Two-electron density-matrix bounds for dicyanoacetylene (C₄N₂), (12e, 12o)

The model geometry is linear, with these bond lengths in Å: C1–N1, C4–N2 1.15; C1–C2, C3–C4 1.36; C2–C3 1.22. H is the Coulomb Hamiltonian of 12 electrons in the 12 natural orbitals of a ¹Ag CASSCF/def2-SVP solution, with 13 inner orbitals (7 ag, 6 b₁u) kept full. This finite model is defined by its integrals in double precision, and its lower bounds say nothing about the continuum.

Orbitals (D2h labels; main atomic weights):
1 (b₂u), 2 (b₃u): π(C–N, C–C); C2/C3 2p 49%, C1/C4 2p 34%
3 (b₂g), 4 (b₃g): π(C–N); C1/C4 2p 50%, N 2p 47%
5 (b₂u), 6 (b₃u): mixed π; C2/C3 2p 47%, N 2p 39%
7 (b₂g), 8 (b₃g): mixed π; C2/C3 2p 45%, N 2p 37%
9 (b₂u), 10 (b₃u): π*(C–N); C1/C4 2p 52%, N 2p 43%
11 (b₂g), 12 (b₃g): π*(C–N, C–C); C2/C3 2p 51%, C1/C4 2p 33%

The determinant Φ with occupations |222222000000⟩ lies at −260.0554 hartree. E is H's lowest singlet eigenvalue, in millihartree (mEh) from there, and −E will be called the correlation energy. How closely does each positivity condition bound E, and what does it forbid?

Energy bounds are rounded outwards (lower ones down, upper ones up). The gaps and percentages that follow come from the printed numbers, and are rounded down where marked ≥.

⟨H⟩ is linear in the one- and two-electron density matrices (the moments), so its minimum under conditions that every state obeys is a lower bound, here certified in interval arithmetic. The minimizing moments are called the optimum. With annihilators a, occupations n = a†a and their total N, ⟨B†B⟩ ≥ 0 for any linear combination B of monomials aa (D), a†a† (Q) or a†a (G). For aaa (T1) or a†aa (T2), the three-electron terms cancel in ⟨B†B + BB†⟩ ≥ 0. The moments are spin-invariant, and obey the sum rules ⟨X(N − 12)⟩ = ⟨XS_z⟩ = 0 for X = 1 or a†a. So the 12 electrons form 21 singlet and 45 triplet pairs, as do the 12 holes. The 1,428 distinct moments fill blocks of these sizes.
operators | Ag | B₁g | B₂g | B₃g | Au | B₁u | B₂u | B₃u
D, Q, spin 0 | 24 | 18 | 0 | 0 | 18 | 18 | 0 | 0
D, Q, spin 1 | 12 | 18 | 0 | 0 | 18 | 18 | 0 | 0
G, spin 0 | 36 | 36 | 0 | 0 | 36 | 36 | 0 | 0
G, spin 1 | 36 | 36 | 0 | 0 | 36 | 36 | 0 | 0
T1, spin 1/2 | 0 | 0 | 143 | 143 | 0 | 0 | 143 | 143
T1, spin 3/2 | 0 | 0 | 55 | 55 | 0 | 0 | 55 | 55
T2, spin 1/2 | 0 | 0 | 432 | 432 | 0 | 0 | 432 | 432
T2, spin 3/2 | 0 | 0 | 198 | 198 | 0 | 0 | 198 | 198

H couples Φ by V = 111 mEh to a function with occupations |222211110000⟩ that lies Δ = 725 above it, so those two alone reach about Δ/2 − √(V² + Δ²/4) = −17. Full CI (56,928 ¹Ag functions) gives a state Ψ with the leading weights |222222000000⟩ 0.814, |222211110000⟩ 0.012, |222220200000⟩ 0.0095, |222202020000⟩ 0.0095, |222112011000⟩ 0.0088, |221221100100⟩ 0.0088 and occupations 1.950, 1.950, 1.937, 1.937, 1.910, 1.910, 0.104, 0.104, 0.060, 0.060, 0.040, 0.040. Ψ proves E ≤ −244.16 and is numerically exact, so a lower bound's gap to that is its own slack. Among cheaper upper bounds, CISD (191 functions) gives −211, CISDT (1,511 functions) gives −213 and CISDTQ (7,162 functions) gives −241.4.

In the ladder, Pauli caps each spin orbital at one electron. An eigenvalue is the least value of a condition's mean square over B with coefficients of norm 1, and the last column has those below −10⁻⁵ of the next two conditions, at each optimum.
conditions | E ≥ | gap | gap over −E | seconds | eigenvalues
D | −9271 | 9026.84 | 3697% | 1.0 | Q −2.0, G −15
D+Pauli | −8236 | 7991.84 | 3273% | 0.8 | Q −1.0, G −9.8
DQ | −6040 | 5795.84 | 2374% | 0.8 | G −5.0, T1 −0.50
DG | −277.2 | 33.04 | 14% | 1.1 | Q −0.044, T1 −0.038
DQG | −273.1 | 28.94 | 12% | 1.2 | T1 −0.016, T2 −0.025
DQG+T1 | −261.73 | 17.57 | 7.2% | 3.9 | T2 −0.011
DQG+T2 | −247.56 | 3.40 | 1.4% | 38 | –
DQG+T1+T2 | −247.56 | 3.40 | 1.4% | 40 | –

D alone lets orbital 3 [π(C–N)] hold 2.98 electrons, and Pauli closes 11% of the D gap.

The D+Pauli optimum violates Q, for example on orbitals 3, 4 [π(C–N)]. Take B₁ = a†₃↑a†₃↓ and B₂ = a†₄↑a†₄↓.
rounded mean of | Ψ | D+Pauli
B₁†B₁ = (1−n₃↑)(1−n₃↓) = 1 − n₃↑ − n₃↓ + n₃↑n₃↓ | 0.010 | 0.056
B₂†B₂ = (1−n₄↑)(1−n₄↓) = 1 − n₄↑ − n₄↓ + n₄↑n₄↓ | 0.010 | 0.056
B₁†B₂ = a₃↓a₃↑a†₄↑a†₄↓ = a†₄↑a†₄↓a₃↓a₃↑ | 0.002 | −1.056
In the last column the cross term's size exceeds the Cauchy–Schwarz limit √(0.056×0.056) = 0.056. For B = B₁ + B₂, ⟨B†B⟩ = 0.056 + 0.056 − 2×1.056 = −2.000, against 0.024 in Ψ. In all, Q closes 27% of the D+Pauli gap. Imposing this 2×2 block alone gains next to nothing. All of Q on these 2 orbitals gains next to nothing.

The DQ optimum violates G, for example on orbitals 5, 6 [mixed π]. For B = a†₅↑a₆↑, B†B = (1−n₅↑)n₆↑ = n₆↑ − n₅↑n₆↑ has the mean 0.040 in Ψ, but −1.991 in that optimum. In all, G closes 99.5% of the DQ gap. Imposing this inequality alone gains next to nothing. All of G on these 2 orbitals gains next to nothing.

The DG optimum violates Q, for example on orbitals 5, 6 [mixed π]. For B = a†₅↑a†₆↑, B†B = (1−n₅↑)(1−n₆↑) = 1 − n₅↑ − n₆↑ + n₅↑n₆↑ has the mean 0.005 in Ψ, but −0.006 in that optimum. In all, Q closes 12% of the DG gap. Imposing this inequality alone gains next to nothing. All of Q on these 2 orbitals gains next to nothing.

The DQG optimum violates T1, for example on orbitals 2 [π(C–N, C–C)], 3 [π(C–N)], 7 [mixed π], 10 [π*(C–N)] and 11 [π*(C–N, C–C)]. Take B₁ = a₁₁↑a₇↑a₃↑ and B₂ = a₁₀↑a₇↑a₂↑ (braces are anticommutators).
rounded mean of | Ψ | DQG
{B₁†, B₁} = n₃↑n₇↑n₁₁↑ + (1−n₃↑)(1−n₇↑)(1−n₁₁↑) = 1 − n₃↑ − n₇↑ − n₁₁↑ + n₃↑n₇↑ + n₃↑n₁₁↑ + n₇↑n₁₁↑ | 0.0136 | 0.0073
{B₂†, B₂} = n₂↑n₇↑n₁₀↑ + (1−n₂↑)(1−n₇↑)(1−n₁₀↑) | 0.0071 | 0.0044
{B₁†, B₂} = [n₇↑ + (1−n₇↑)]a†₃↑a†₁₁↑a₁₀↑a₂↑ = a†₃↑a†₁₁↑a₁₀↑a₂↑ | 0.0048 | 0.0079
In the last column the cross term's size exceeds the Cauchy–Schwarz limit √(0.0073×0.0044) = 0.0057. For B = B₁ − B₂, ⟨B†B + BB†⟩ = 0.0073 + 0.0044 − 2×0.0079 = −0.0041, against 0.0111 in Ψ. In all, T1 closes 39% of the DQG gap. Imposing this 2×2 block alone gains next to nothing. All of T1 on these 5 orbitals gives E ≥ −272.9, or 1.8% of the gain from T1.

The DQG optimum violates T2, for example on orbitals 1 [π(C–N, C–C)], 4 [π(C–N)], 5, 8 [mixed π], 9 [π*(C–N)] and 12 [π*(C–N, C–C)]. Take B₁ = a†₈↓a₁₂↑a₅↑, B₂ = a†₁₂↓a₈↑a₅↑, B₃ = a†₁₂↓a₁₂↑a₁↑ and B₄ = a†₁₂↓a₉↑a₄↑, with {B₁†, B₄} = 0.
rounded mean of | Ψ | DQG
{B₁†, B₁} = n₅↑(1−n₈↓)n₁₂↑ + (1−n₅↑)n₈↓(1−n₁₂↑) = n₈↓ − n₅↑n₈↓ + n₅↑n₁₂↑ − n₈↓n₁₂↑ | 0.02350 | 0.02969
{B₂†, B₂} = n₅↑n₈↑(1−n₁₂↓) + (1−n₅↑)(1−n₈↑)n₁₂↓ | 0.02476 | 0.02886
{B₃†, B₃} = n₁↑n₁₂↑(1−n₁₂↓) + (1−n₁↑)(1−n₁₂↑)n₁₂↓ | 0.01616 | 0.01450
{B₄†, B₄} = n₄↑n₉↑(1−n₁₂↓) + (1−n₄↑)(1−n₉↑)n₁₂↓ | 0.01636 | 0.01358
{B₁†, B₂} = −[n₅↑ + (1−n₅↑)]a†₁₂↑a†₁₂↓a₈↓a₈↑ = −a†₁₂↑a†₁₂↓a₈↓a₈↑ | −0.00699 | −0.00949
{B₁†, B₃} = −[n₁₂↑ + (1−n₁₂↑)]a†₅↑a†₁₂↓a₈↓a₁↑ = −a†₅↑a†₁₂↓a₈↓a₁↑ | 0.01012 | 0.01536
{B₂†, B₃} = [(1−n₁₂↓) + n₁₂↓]a†₅↑a†₈↑a₁₂↑a₁↑ = a†₅↑a†₈↑a₁₂↑a₁↑ | −0.01015 | −0.00926
{B₂†, B₄} = [(1−n₁₂↓) + n₁₂↓]a†₅↑a†₈↑a₉↑a₄↑ = a†₅↑a†₈↑a₉↑a₄↑ | −0.01094 | −0.01148
{B₃†, B₄} = [(1−n₁₂↓) + n₁₂↓]a†₁↑a†₁₂↑a₉↑a₄↑ = a†₁↑a†₁₂↑a₉↑a₄↑ | −0.00453 | −0.00537
For B = 2B₁ − 3B₂ − 6B₃ − 5B₄, the last column gives ⟨B†B + BB†⟩ = 4×0.02969 + 9×0.02886 + 36×0.01450 + 25×0.01358 + 12×0.00949 − 24×0.01536 − 36×0.00926 − 30×0.01148 − 60×0.00537 = −0.01472, against 0.18320 in Ψ. In all, T2 closes 88% of the DQG gap. Imposing this 4×4 block alone gains next to nothing. All of T2 on these 6 orbitals gives E ≥ −272.0, or 4.3% of the gain from T2.

T2 closes 81% of the DQG+T1 gap. Its eigenvalue −0.011 at that optimum belongs to B = 0.37 a†₅↑a₈↑a₁↑ + 0.27 a†₅↓a₈↑a₁↓ + 0.23 a†₁₂↓a₈↓a₈↑ − 0.21 a†₆↑a₇↑a₁↑ − 0.19 a†₆↓a₈↑a₂↓ + …

The optima's moments, here and above, are uncertified. In this selection, n with no arrow counts both spins, and S is an orbital's spin.
rounded mean of | Ψ | DQG+T1+T2 | DQG+T1 | DQG | DQ
n₁, n₂ | 1.950 | 1.948 | 1.945 | 1.940 | 1.000
n₃, n₄ | 1.937 | 1.934 | 1.930 | 1.927 | 1.000
n₅, n₆ | 1.910 | 1.906 | 1.892 | 1.883 | 1.000
n₇, n₈ | 0.104 | 0.109 | 0.124 | 0.135 | 1.000
n₉, n₁₀ | 0.060 | 0.062 | 0.066 | 0.068 | 1.000
n₁₁, n₁₂ | 0.040 | 0.041 | 0.043 | 0.047 | 1.000
a†₈↑a†₈↓a₅↓a₅↑ | −0.100 | −0.103 | −0.105 | −0.130 | 0.000
a†₁₀↑a†₁₀↓a₃↓a₃↑ | −0.059 | −0.060 | −0.062 | −0.070 | 0.000
a†₇↑a†₇↓a₃↓a₃↑ | −0.053 | −0.054 | −0.055 | −0.056 | 0.000
S₁·S₈ | −0.010 | −0.010 | −0.010 | −0.008 | 0.000
S₇·S₁₀ | −0.010 | −0.010 | −0.007 | −0.011 | 0.000

So −247.56 ≤ E ≤ −244.16. CISD provably holds at least 211/273.1 ≥ 77.2% of the correlation energy by DQG, and 211/247.56 ≥ 85.2% by DQG+T1+T2.